17 electrons with spin and two valleys in a two-dimensional parabolic dot

N = 17 electrons with spin and two valleys have H = Σ½(pᵢ² + rᵢ²) + ΣV(rᵢⱼ) on ℝ², in oscillator units, with V = 0.5/r for each of 136 pair distances r. E is the ground-state energy.

Bounds are rounded outwards (lower ones down, upper ones up). Gaps come from the printed numbers.

Filling shells gives 4 × 1 + 8 × 2 + 5 × 3 = 35 for V = 0, of which 34 is internal. Keeping fractions x of the internal kinetic energy and y of the trap leaves 34√(xy).

Tangent: convexity in r² gives 1/r ≥ 3/(2 × 2.5) − r²/(2 × 2.5³). Over 136 pairs that uses 17 × 0.5/2.5³ = 0.54400 of the trap, so E ≥ 1 + 34√0.45600 + 102/2.5, at least 64.75.

Pairs: give them 0.3 of the kinetic energy and 0.71 of the trap, as 0.6p²/17 + 0.71r²/34 + 0.5/r each. Its levels are certified to be at least 0.3744 if even and 0.3816 if odd, and the Young diagram [4⁴,1] allows the most even pairs, (136 − 4)/2 = 66. So E ≥ 1 + 34√(0.7 × 0.29) + 66 × 0.3744 + 70 × 0.3816 ≥ 67.74. Giving them everything, as Hall and Post do, yields 66.70.

Onsager: centre a countercharge 17 on the centre of mass, ρ = 0, with surface density ∝ √(3.3² − ρ²). In the plane its potential is at least 12.75π(1 − ρ²/21.78)/3.3, and its self-energy is 86.7π/3.3. Spreading each electron on a sphere of radius 3.3/√51 costs at most √51/3.3. As field energy is positive, ΣV + 0.55730 × ½Σρᵢ² ≥ 0.5 × (123.807 − 36.789) up to rounding, so E ≥ 1 + 34√0.44270 + 43.509, at least 67.13.

From above, average the C(12, 5) determinants of least quanta at internal frequency Ω. By relative quanta q, with 1/r in units of √(πΩ/2):
q | pairs | ⟨1/r⟩ | product
0 | 879/22 | 1 | 39.955
1 | 630/11 | 1/2 | 28.636
2 | 981/44 | 1/2 | 11.148
3 | 325/22 | 3/8 | 5.540
4 | 75/44 | 3/8 | 0.639
The sum is 85.918, so the energy is 1 + 17(Ω + 1/Ω) + 53.841√Ω, and Ω = 0.57 gives E ≤ 81.17.

Relative to the shift 81.17 − 35, the gaps are 36% for the tangent, 29% for pairs and 30% for Onsager, so 67.74 ≤ E ≤ 81.17.

For other N:
N | free | tangent point | tangent bound | radius | Onsager | Ω | upper
8 | 12 | 2.05 | 19.29 | 2.8 | 18.46 | 0.63 | 23.63
16 | 32 | 2.45 | 58.66 | 3.25 | 60.44 | 0.57 | 73.45
18 | 38 | 2.55 | 71.01 | 3.35 | 74.05 | 0.56 | 89.14
34 | 96 | 3.05 | 199.09 | 3.9 | 220.63 | 0.51 | 254.11